Cutting a 13-site piece of the square lattice into fragments: lower bounds in the Hubbard model

The sites, with one orbital each, lie on a square grid:

 1   2
 3   4   5   6
     7   8   9  10
    11  12  13

The 17 nearest-neighbour bonds are 1–2, 3–4–5–6, 7–8–9–10, 11–12–13, 1–3, 2–4, 4–7, 5–8, 6–9, 7–11, 8–12 and 9–13. The Hamiltonian is H = −t Σ hᵢⱼ + U Σ nᵢ↑nᵢ↓, where hᵢⱼ = Σσ (c†ᵢσ cⱼσ + h.c.) hops along a bond. Here t = 1 and U = 3, so energies are in units of t.

We bound E₀, the lowest energy of this finite lattice model with 11 electrons, using interacting pieces of at most six sites.

Bounds are rounded outwards (lower ones down, upper ones up, after a tiny safety margin that can shift even round values), unless marked “about”. Gaps and percentages come from the printed numbers.

From above, the best determinant found, with Sᶻ = 3/2, gives −10.153 and a matrix-product state of bond dimension 200 gives E₀ ≤ −11.247, with a hopping energy of −14.7. For a lower bound, put xᵢ = nᵢ − 1 and qᵢ = xᵢ²/2. Since Σxᵢ = −2, the on-site terms equal 3Σqᵢ − 3, and any multiple μ(Σxᵢ + 2) can be subtracted. If H is cut into pieces, E₀ is at least the sum of their lowest eigenvalues, each taken over all electron numbers N and spins S (Anderson's bound).

Start with the bonds. Each term is shared equally among those of the 17 pieces that contain it. Here μ = −2.4, which leaves a constant of 1.8. Like pieces share a row.

piece | how many | N, S | energy ≥
−h₁₂ + 1.5(q₁ + q₂) + 1.2(x₁ + x₂) | 2 | 1, 1/2 | −1.4501
−h₂₄ + 1.5q₂ + 0.75q₄ + 1.2x₂ + 0.6x₄ | 4 | 2, 0 | −1.5650
−h₄₅ + 0.75q₄ + q₅ + 0.6x₄ + 0.8x₅ | 5 | 2, 0 | −1.6162
−h₅₆ + q₅ + 1.5q₆ + 0.8x₅ + 1.2x₆ | 4 | 2, 0 | −1.4911
−h₈₉ + 0.75(q₈ + q₉) + 0.6(x₈ + x₉) | 1 | 2, 0 | −1.6599
−h₉,₁₀ + 0.75q₉ + 3q₁₀ + 0.6x₉ + 2.4x₁₀ | 1 | 1, 1/2 | −1.6180

So E₀ ≥ 1.8 − 2×1.4501 − 4×1.5650 − 5×1.6162 − 4×1.4911 − 1.6599 − 1.6180 = −24.6835. The pieces' ground states disagree: ⟨q₂⟩ is 0.196 in {2, 4} but 0.250 in {1, 2} (the symmetry-averaged trial state has 0.112). Moving a little of a term to the piece where it contributes the higher energy raises the sum.

The next table tunes the shares, then adds a free-electron piece that spans the whole graph (its minimum is −Σ|one-electron levels|), and then lets overlapping pieces trade terms Sᵢ·Sⱼ, xᵢxⱼ and longer hops that cancel in the sum. Each entry has its own tuned μ. A piece that lies inside a larger one is dropped. A linking piece is a bond that those rings miss, with its neighbours if that makes at most six.

pieces | how many | sites in each | equal | tuned | free piece | trades | gap/hopping energy | seconds
bonds | 17 | 2 | −24.69 | −24.29 | −15.09 | −15.09 | 26% | 1.5
stars (a site and its neighbours) | 12 | 3–5 | −15.98 | −14.37 | −13.68 | −13.52 | 15% | 3.9
connected triples | 33 | 3 | −19.03 | −18.32 | −14.48 | −14.25 | 20% | 7.1
squares with linking pieces | 6 | 4–5 | −13.73 | −13.29 | −13.09 | −12.97 | 12% | 2.2
connected sets of four | 61 | 4 | −18.19 | −13.46 | −13.21 | −12.98 | 12% | 81
fused squares (joined in pairs where they share a bond) with linking pieces | 6 | 4–6 | −13.42 | −12.69 | −12.63 | −12.34 | 7.4% | 19

For the fused squares with linking pieces, the three steps remove 34%, 3% and 13% of the equal shares' gap. Without the free piece, the tuned bonds and connected triples do worse than simply dropping U, which gives about −16.33.

Here is a whole certificate on the fused squares with linking pieces, with the shares from the column “free piece” rounded. Here μ = −0.95, which leaves a constant of −1.1. One piece is left with no terms. A piece's slack is its mean in the trial state less its bound.

piece | copies | N, S | energy ≥ | slack
−0.95(h₁₂ + h₁₃) − 0.8(h₂₄ + h₃₄) + 3(q₁ + q₂ + q₃) + 1.15q₄ + 0.95(x₁ + x₂ + x₃) + 0.4x₄ | 1 | 2, 0 | −2.190 | 0.169
−0.6h₄₅ − 0.35h₄₇ − 0.85h₅₆ − 0.7h₅₈ − 0.4h₆₉ − 0.2(h₇₈ + h₈₉) + 1.25q₄ + 2.75q₅ + 2.85q₆ + 0.7q₇ + 1.15q₈ + 0.35q₉ + 0.25x₄ + 0.8x₅ + 0.9x₆ + 0.15x₇ + 0.35x₈ + 0.05x₉ | 1 | 4, 0 | −1.997 | 0.381
−0.1(h₄₅ + h₅₈ + h₈,₁₂) − 0.3h₄₇ − 0.25h₇₈ − 0.35h₇,₁₁ − 0.15h₁₁,₁₂ + 0.6q₄ + 0.25q₅ + 1.3q₇ + 0.5q₈ + 0.85q₁₁ + 0.2q₁₂ + 0.2x₄ + 0.1(x₅ + x₁₂) + 0.5x₇ + 0.15x₈ + 0.3x₁₁ | 1 | 5, 1/2 | −0.871 | 0.146
−0.45h₆₉ − 0.4h₈₉ − 0.9h₉,₁₀ − 0.5h₉,₁₃ + 0.15q₆ + 0.05q₈ + 2.25q₉ + 3q₁₀ + 0.2q₁₃ + 0.05(x₆ + x₁₃) + 0.8x₉ + 0.9x₁₀ | 1 | 5, 3/2 | −1.580 | 0.199
−0.35h₇₈ − 0.5h₇,₁₁ − 0.25h₈₉ − 0.75(h₈,₁₂ + h₁₁,₁₂) − 0.4h₉,₁₃ − 0.9h₁₂,₁₃ + q₇ + 1.3q₈ + 0.4q₉ + 2.15q₁₁ + 2.8(q₁₂ + q₁₃) + 0.25x₇ + 0.45x₈ + 0.05x₉ + 0.65x₁₁ + 0.8x₁₂ + 0.9x₁₃ | 1 | 5, 1/2 | −2.410 | 0.293
−0.05(h₁₂ + h₁₃) − 0.2(h₂₄ + h₃₄ + h₅₈ + h₇₈) − 0.3h₄₅ − 0.35h₄₇ − 0.15(h₅₆ + h₆₉ + h₇,₁₁ + h₈₉ + h₈,₁₂) − 0.1(h₉,₁₀ + h₉,₁₃ + h₁₁,₁₂ + h₁₂,₁₃) + 0.1x₄ + 0.05(x₅ + x₇ + x₉ + x₁₀ + x₁₂) | 1 | free | −2.566 | 0.277

So E₀ ≥ −1.1 − 2.190 − 1.997 − 0.871 − 1.580 − 2.410 − 2.566 = −12.714. The slacks add up to 1.465, which is this certificate's gap up to rounding, and 26% of that lies in the piece on {4, 5, 6, 7, 8, 9}. The best entry in the table of all the cuts gives −12.34 ≤ E₀ ≤ −11.247.